Building a superpotential for a sum of two powers in two dimensions, one function at a time

In the continuum in two dimensions, H = −∇² + V(r) (ħ = 1, mass ½), with V(r) = r^(3/2) + 4r. Bound the lowest level E with m = 0 and with |m| = 2 by factorizing H. Errors are relative to the kinetic energy.

Bounds are rounded outwards (lower ones down, upper ones up). Errors come from the printed numbers, unless stated otherwise.

For m = 0 and any φ(r), let A = d/dr − 1/(2r) + φ. On reduced radial functions H = A†A + L, where L = V + φ′ + φ/r − φ², so E ≥ inf L (Barta), as A†A ≥ 0. If the solution of Au = 0 has a finite norm and energy, it gives the upper bound ⟨L⟩. Maximizing inf L is a convex problem. Of 33 candidate terms, each step adds the one that does best and can be rounded and proved in interval arithmetic, with near ties going to the shorter formula. A few of the others, picked by rank, are compared with it, using unrounded and uncertified optima. The tables give each step's bounds, L at a few radii, and the time to round and prove the lower bound. Errors are measured from the middle of the node count's interval.

1. Alone, r e^(−0.5r) leaves an error of 14%. Using r/√(1 + r²) instead would make it 1.3 times as large, and using r/(4 + r²) instead would make it 1.9 times as large. With φ = 2.5r e^(−0.5r), L = 4r + r^(3/2) + 5e^(−0.5r) − 1.25r e^(−0.5r) − 6.25r²e^(−r) ≥ 4.77, tightest at r ≈ 0.67.
2. Adding r e^(−r²) removes 82% of the error. That gain would be 93% as large with r/(1 + r²), under 1% with √(2 + r) and under 1% with a constant. With φ = 3.2r e^(−0.5r) − 0.626r e^(−r²), L = 4r + r^(3/2) + 6.4e^(−0.5r) − 1.6r e^(−0.5r) − 10.24r²e^(−r) − 1.252e^(−r²) + 1.252r²e^(−r²) + 4.0064r²e^(−r(0.5 + r)) − 0.391876r²e^(−2r²) ≥ 4.975, tightest at r ≈ 0.43 and 1.1.
3. Adding r/√(1 + r²) removes 18% of the error. That gain would be 81% as large with r/(0.04 + r²), under 1% with √(2 + r) and under 1% with a constant. With φ = 2.6r e^(−0.5r) − 0.58r e^(−r²) + 0.473r/√(1 + r²), φ′ = 1.3(2 − r)e^(−0.5r) + 0.58(2r² − 1)e^(−r²) + 0.473/(1 + r²)^(3/2) and L ≥ 4.983, tightest at r ≈ 0, 0.43 and 1.0.
4. Adding r e^(−0.25r²) removes 39% of the error. That gain would be 74% as large with r^(3/4). With φ = 2.4r e^(−0.5r) − 0.75r e^(−r²) + 1.54r/√(1 + r²) − 0.691r e^(−0.25r²), φ′ = 1.2(2 − r)e^(−0.5r) + 0.75(2r² − 1)e^(−r²) + 1.54/(1 + r²)^(3/2) + 0.3455(r² − 2)e^(−0.25r²) and L ≥ 4.997, tightest at r ≈ 0, 0.52 and 1.2.
5. Adding r/(1 + r²) removes 96% of the error. That gain would be 97% as large with r/√(4 + r²). With φ = 2.684r e^(−0.5r) − 0.222r e^(−r²) + 2.708r/√(1 + r²) − 1.395r e^(−0.25r²) − 1.26596r/(1 + r²), φ′ = 1.342(2 − r)e^(−0.5r) + 0.222(2r² − 1)e^(−r²) + 2.708/(1 + r²)^(3/2) + 0.6975(r² − 2)e^(−0.25r²) + 1.26596(1 + r)(r − 1)/(1 + r²)² and L ≥ 5.01788, tightest at r ≈ 0.41 and 0.90.

A validated node count gives 5.01876623 < E < 5.01876624, with a kinetic energy near 1.77.
step | lower | error | upper | error | L(0.05) | L(0.29) | L(0.61) | L(1) | L(2) | time
1 | 4.77 | 14% | u ∉ L² | – | 5.01 | 4.93 | 4.78 | 4.98 | 8.36 | 10 ms
2 | 4.975 | 2.5% | u ∉ L² | – | 5.114 | 4.992 | 4.991 | 4.985 | 6.639 | 30 ms
3 | 4.983 | 2.0% | 5.0261 | 0.41% | 4.994 | 4.989 | 4.988 | 4.984 | 6.744 | 60 ms
4 | 4.997 | 1.2% | 5.01976 | 0.056% | 5.019 | 5.020 | 5.000 | 5.015 | 5.822 | 0.1 s
5 | 5.01788 | 0.050% | 5.0187700 | 0.00021% | 5.02116 | 5.01877 | 5.01836 | 5.01803 | 5.0355 | 0.2 s

Refitting without one term multiplies the final unrounded error by 140 (r e^(−0.5r)), 9.0 (r e^(−r²)), 46 (r/√(1 + r²)), 39 (r e^(−0.25r²)) and 25 (r/(1 + r²)). At step 2 the dual optimum (uncertified), the lowest-energy distribution that these terms can't rule out, puts probabilities 0.66 and 0.34 at r ≈ 0.439 and 1.12. Its ⟨r⟩ ≈ 0.671 and ⟨V⟩ ≈ 3.28 compare with the true 0.662 and 3.25.

For |m| = 2, L = V + φ′ + 5φ/r − φ².

1. Alone, r e^(−0.2r) leaves an error of 3.4%. Using r/√(4 + r²) instead would make it 3.0 times as large, and using √r instead would make it 3.1 times as large. With φ = 1.9r e^(−0.2r), L = 4r + r^(3/2) + 11.4e^(−0.2r) − 0.38r e^(−0.2r) − 3.61r²e^(−0.4r) ≥ 11.38, tightest at r ≈ 1.7.
2. Adding r/√(4 + r²) removes 88% of the error. That gain would be 57% as large with r^(3/4). With φ = 4.2r e^(−0.2r) − 4.29r/√(4 + r²), L = 4r + r^(3/2) + 25.2e^(−0.2r) − 0.84r e^(−0.2r) − 25.74/√(4 + r²) − 17.64r²e^(−0.4r) + 36.036r²e^(−0.2r)/√(4 + r²) − 18.4041r²/(4 + r²) + 4.29r²/(4 + r²)^(3/2) ≥ 11.504, tightest at r ≈ 1.1 and 1.9.
3. Adding r e^(−4r²) removes 24% of the error. That gain would be 77% as large with r/(0.25 + r²). With φ = 4.3r e^(−0.2r) − 4.477r/√(4 + r²) − 0.1r e^(−4r²), φ′ = 0.86(5 − r)e^(−0.2r) − 17.908/(4 + r²)^(3/2) + 0.1(8r² − 1)e^(−4r²) and L ≥ 11.508, tightest at r ≈ 1.1 and 2.0.

A validated node count gives 11.5206 < E < 11.5207, with a kinetic energy near 4.13.
step | lower | error | upper | error | L(0.5) | L(0.96) | L(1.4) | L(1.9) | L(3) | time
1 | 11.38 | 3.4% | u ∉ L² | – | 11.76 | 11.62 | 11.43 | 11.43 | 13.04 | 20 ms
2 | 11.504 | 0.40% | u ∉ L² | – | 11.673 | 11.508 | 11.512 | 11.505 | 12.135 | 50 ms
3 | 11.508 | 0.31% | u ∉ L² | – | 11.552 | 11.513 | 11.516 | 11.509 | 12.096 | 90 ms

At step 2 the dual optimum (uncertified), the lowest-energy distribution that these terms can't rule out, puts probabilities 0.586 and 0.414 at r ≈ 1.08 and 1.89. Its ⟨r⟩ ≈ 1.42 and ⟨V⟩ ≈ 7.39 compare with the true 1.41 and 7.39.